Onsager's bound for 33 line charges in an anisotropic harmonic trap

33 classical line charges (or point vortices) move in a plane: 25 of kind A (charge q = 1), 6 of kind B (charge q = 2) and 2 of kind C (charge q = 4). A pair at distance r has the energy −qq′ ln r, and the trap gives each particle q(x² + 2y²)/2. Enclose the lowest energy E₀.

Bounds are rounded outwards (lower ones down, upper ones up). Gaps come from the printed bounds.

Onsager's idea is to smear each charge over a disc of radius a. By Newton's theorem that can only lower the repulsions, and it adds the self-energy q²(1/8 − ½ ln a). The result is a charged fluid, whose energy is convex in its density, so it can't lie below the fluid's equilibrium.

The fluid. A uniform ellipse with charge Q = 45 and semi-axes X, Y has the inner field 2Q(x/X, y/Y)/(X + Y). To cancel the trap it needs X(X + Y) = 90 and Y(X + Y) = 45. So (X + Y)² = 135, X = 7.746 and Y = 3.873. Its energy is Q²[3/8 − ½ ln((X + Y)/2)] = 2025[3/8 − ¼ ln(135/4)] = −1022.1088.

Smearing also raises a particle's trap energy by (3/8)qa². The two costs are least at a² = (2/3)q, when the disc has the fluid's density, and then total q²(3/8 − ½ ln a). The table uses the unrounded a.
kind | a | cost each | cost in all
A | 0.8165 | 0.476366 | 11.9092
B | 1.1547 | 1.212318 | 7.2739
C | 1.633 | 2.076683 | 4.1534
Subtracting 23.3365 gives E₀ ≥ −1045.446.

The best of 300 numerical descents gives −1045.446 ≤ E₀ ≤ −1045.213. Smearing adds 13.50 to each of its second moments Σqx², which the table compares with the fluid's.
axis | fluid's edge | farthest particle | fluid's moment | crystal's | smeared crystal's
x | 7.75 | 7.06 | 675.0 | 661.1 | 674.6
y | 3.87 | 3.18 | 168.8 | 155.5 | 169.0

Overlapping discs account for 10.9% of the gap (uncertified, from unrounded values): 27 AA pairs within 1.63, the closest at 1.40 (3.4%); 18 AB pairs within 1.97, the closest at 1.74 (3.1%); 11 AC pairs within 2.45, the closest at 2.20 (2.9%); 2 BB pairs within 2.31, the closest at 2.06 (1.1%) and 2 BC pairs within 2.79, the closest at 2.60 (0.4%). The rest is the smeared crystal's energy above the fluid's. Relative to Σq² = 81, the gap is 0.29%. Other shapes, each at its best size, do no better:
smearing | lower bound | gap
hollow rings | −1049.36 | 5.1%
Gaussian clouds | −1047.01 | 2.2%
discs of one radius, 1.095 | −1048.80 | 4.4%